Intermediate Hamiltonians for a spiked oscillator

In the continuum in three dimensions, H = −∇² + V(r) (ħ = 1, mass ½), with V(r) = r² + 100/r⁶. Bound the lowest level E with ℓ = 0 and with ℓ = 1, by splitting off a solvable harmonic Hamiltonian H₀ and projecting the rest on N functions. Errors, in brackets, are relative to the kinetic energy.

Bounds are rounded outwards (lower ones down, upper ones up). Errors come from the printed numbers.

Write H = H₀ + W with W > 0. By Cauchy–Schwarz, W ≥ Σ|i⟩(B⁻¹)ᵢⱼ⟨j| for any N functions, where Bᵢⱼ = ⟨i|1/W|j⟩. Bazley takes H₀'s lowest eigenstates, so the levels are bounded below by those of an N×N matrix, but capped at the first level of H₀ that is left out. Ritz's upper bound uses ⟨i|W|j⟩ in place of B⁻¹. Integrals and eigenvalues are enclosed in interval arithmetic, and errors are measured from the middle of a validated node count's interval. The tables give that matrix's lowest eigenvalue, the cap, and the resulting bounds.

For ℓ = 0, 8.41335 < E < 8.41336, with a kinetic energy near 1.45, and the next level is between 13.4148 and 13.4149, with a kinetic energy near 3.75. The base potential r² leaves W = 100/r⁶. H₀'s levels begin 3, 7 and 11, and its first two reduced radial functions are r e^(−r²/2) and (1 − 2r²/3)r e^(−r²/2). In the first, ⟨1/W⟩ = 21/160 = 0.13125, whose inverse 7.61905 replaces a ⟨W⟩ that diverges. For N = 2, with normalized functions, B ≈ [[0.1312500, −0.3214955], [−0.3214955, 1.181250]] and B⁻¹ ≈ [[22.8571, 6.22092], [6.22092, 2.53968]].
N | matrix's lowest | cap | lower | Ritz | lower, next level
1 | 10.619 | 7 | 7.00 (97%) | infinite | 7.00 (171%)
2 | 7.439 | 11 | 7.43 (68%) | not tried | 11.00 (64%)
3 | 7.969 | 15 | 7.96 (31%) | not tried | 11.48 (52%)
4 | 8.280 | 19 | 8.28 (9.2%) | not tried | 12.58 (22%)
6 | 8.3939 | 27 | 8.393 (1.4%) | not tried | 13.346 (1.8%)
The cap sets the lower bound on E at N = 1.

Lowering the base to r² − 6 makes W more nearly constant, but lowers the caps. In its lowest state, ⟨1/W⟩ ≈ 0.03529357, whose inverse 28.3338 replaces a ⟨W⟩ that diverges. For N = 2, with normalized functions, B ≈ [[0.03529357, −0.04132650], [−0.04132650, 0.09364418]] and B⁻¹ ≈ [[58.6318, 25.8750], [25.8750, 22.0977]].
N | matrix's lowest | cap | lower | Ritz | lower, next level
1 | 25.33 | 1 | 1.00 (511%) | infinite | 1.0 (331%)
2 | 8.801 | 5 | 5.00 (235%) | not tried | 5.00 (224%)
3 | 8.3984 | 9 | 8.398 (1.1%) | not tried | 9.00 (118%)
4 | 8.4023 | 13 | 8.402 (0.78%) | not tried | 13.00 (11%)
6 | 8.40399 | 21 | 8.4039 (0.65%) | not tried | 13.387 (0.74%)
The cap sets the lower bound on E at N = 1 and 2.
The lowered base gives the better lower bound on E at N = 3, 4 and 6.

For ℓ = 1, 8.82131 < E < 8.82132, with a kinetic energy near 1.82, and the next level is between 13.7577 and 13.7578, with a kinetic energy near 4.06. With the base r², H₀'s levels begin 5, 9 and 13, and its first two reduced radial functions are r²e^(−r²/2) and (1 − 2r²/5)r²e^(−r²/2). In the first, ⟨1/W⟩ = 63/160 = 0.39375, whose inverse 2.53968 replaces a ⟨W⟩ that diverges. For N = 2, with normalized functions, B ≈ [[0.393750, −0.747088], [−0.747088, 2.28375]] and B⁻¹ ≈ [[6.69552, 2.19032], [2.19032, 1.15440]].
N | matrix's lowest | cap | lower | Ritz | lower, next level
1 | 7.5397 | 9 | 7.53 (71%) | infinite | 9.00 (117%)
2 | 8.603 | 13 | 8.60 (12%) | not tried | 13.00 (19%)
3 | 8.611 | 17 | 8.61 (12%) | not tried | 13.01 (18%)
4 | 8.669997 | 21 | 8.66 (8.9%) | not tried | 13.16 (15%)
6 | 8.7785 | 29 | 8.778 (2.4%) | not tried | 13.57 (4.6%)

Lowering the base to r² − 6 makes W more nearly constant, but lowers the caps. In its lowest state, ⟨1/W⟩ ≈ 0.0690365, whose inverse 14.4851 replaces a ⟨W⟩ that diverges. For N = 2, with normalized functions, B ≈ [[0.069036516, −0.047574619], [−0.047574619, 0.10343757]] and B⁻¹ ≈ [[21.20654, 9.753644], [9.753644, 14.15372]].
N | matrix's lowest | cap | lower | Ritz | lower, next level
1 | 13.485 | 3 | 3.00 (320%) | infinite | 3.0 (265%)
2 | 8.8078 | 7 | 7.00 (100%) | not tried | 7.00 (166%)
3 | 8.7901 | 11 | 8.790 (1.7%) | not tried | 11.00 (68%)
4 | 8.8009 | 15 | 8.800 (1.2%) | not tried | 13.712 (1.1%)
6 | 8.81738 | 23 | 8.8173 (0.22%) | not tried | 13.743 (0.36%)
The cap sets the lower bound on E at N = 1 and 2.
The lowered base gives the better lower bound on E at N = 3, 4 and 6.